Two-orbital bosons with pair exchange on the plaquette square lattice at filling 2

Each site of the infinite plaquette square lattice (disjoint 2×2 plaquettes, joined by link bonds) holds any number of bosons a and b, with n = n_a + n_b. A site has 2 plaquette bonds and 2 link bonds.
H = −Σ_plaquette K_ij − ½ Σ_link K_ij + Σ u_i, with K_ij = a_i†a_j + b_i†b_j + h.c. and u = 3n(n − 1) − (a†² + b†²)(a² + b²).
Bound e, the lowest energy per site at mean density ⟨n⟩ = 2.

Bounds and percentage ranges are rounded outwards (lower ends down, upper ends up). Gaps and other percentages come from the printed numbers.

Anderson's bound writes H as a sum of overlapping cluster Hamiltonians h, each at least its lowest level. A chemical potential handles the density: replacing u by v = u − 1.3n shifts e by −2.6. Each h conserves N = Σ n, so small N can be diagonalized (levels at or near the minimum are rounded down, to certified floors). For the tail of large N, h is bounded by a sum of one-site floors, since ±K_ij ≤ n_i + n_j, and (a†² + b†²)(a² + b²) ≤ n² gives u ≥ −3n + 2n².
A plaquette bond has h = −K₁₂ + (1/3)(v₁ + v₂). For N = 0…5 the lowest levels are 0, −1.433, −2.561, −2.8931, −2.894, −1.896. For whole n the floor is (2/3)n² − (73/30)n ≥ n − 4.3 on each end, so h ≥ N − 8.6, which is at least −2.6 from N = 6 on.
A link bond has 1/2 times the h of a plaquette bond.
So e ≥ 2.6 − 2.894 − 1.447 ≥ −1.741.

Trial states bound e from above. The best Gutzwiller product of one-site states that was found has probabilities P(0), P(1), … ≈ 0.027, 0.245, 0.471, 0.218, 0.036, 0.003, <0.001, … with a condensate amplitude of 1.27. From its unrounded amplitudes, on-site energy 4.484 and hopping −4.816 give e ≤ −0.332. Products of clusters of 2 sites, holding 1/2 of the plaquette bonds, give −0.393.

In the table, a cluster's bonds first have equal weights within a class, each with its share of its ends. Then each u, n and bond gets its own weight. The chemical potential is optimized for every entry. Sectors up to the listed N are certified one by one, on symmetric states, which hold the lowest level by Perron–Frobenius. Gaps from the reweighted bounds to −0.393 are relative to T = 4.82, the size of the hopping energy in the cluster product.
clusters | sites | N ≤ | states in the largest sector | e ≥ (equal) | e ≥ (reweighted) | gap | seconds
bonds | 2, 2 | 18 | 670 | −1.741 | −1.741 | 28% | 0.6
pairs of adjacent bonds of one class | 3, 3 | 10 | 1547 | −1.255 | −1.218 | 17% | 0.6
4-rings | 4, 4, 4 | 12 | 12660 | −1.041 | −1.028 | 13% | 3

Once averaged over the lattice's symmetries, a state has the same ⟨n⟩, ⟨u⟩ and ⟨K⟩ throughout each class, and reweighting exploits that. The optimum of the equally weighted 4-rings has these uncertified averages:
part | averages | its best share of the class's u or K
α: 4 sites of degree 2 | ⟨n⟩ = 2.00, ⟨u⟩ = 4.020 | 0.49
4 plaquette bonds α–α | ⟨K⟩ = 3.37 | 0.74
β: 4 sites of degree 2 | ⟨n⟩ = 2.00, ⟨u⟩ = 3.983 | 0.35
2 plaquette bonds β–β | ⟨K⟩ = 3.48 | 0.26
2 link bonds β–β | ⟨K⟩ = 3.15 | 0.53
γ: 4 sites of degree 2 | ⟨n⟩ = 1.98, ⟨u⟩ = 3.958 | 0.16
4 link bonds γ–γ | ⟨K⟩ = 3.35 | 0.47
After reweighting, ⟨u⟩ = 4.027 on sites, ⟨K⟩ = 3.37 on plaquette bonds and ⟨K⟩ = 3.37 on link bonds. Leaving the weights of n, of u or of the bonds unoptimized gives −1.029, −1.035 or −1.041. With all weights free, also making equivalent sites agree on every P(n) up to n = 5 adds nothing visible. Thus −1.028 ≤ e ≤ −0.393, and the Gutzwiller bound is too high by 1.2% to 15% of T.

With the hopping scaled by s, using reweighted pairs of adjacent bonds of one class:
s | e ≥ | Gutzwiller e ≤
1/4 | 1.780 | 2.001
1/2 | 1.076 | 1.731
3/4 | 0.018 | 0.811
5/4 | −2.542 | −1.577
3/2 | −3.914 | −2.882
2 | −6.739 | −5.598
As e is concave in s, the true hopping energy at s = 1 is at least (−6.739 + 0.393)/1 = −6.346 and at most (−0.393 − 1.076)/0.5 = −2.938.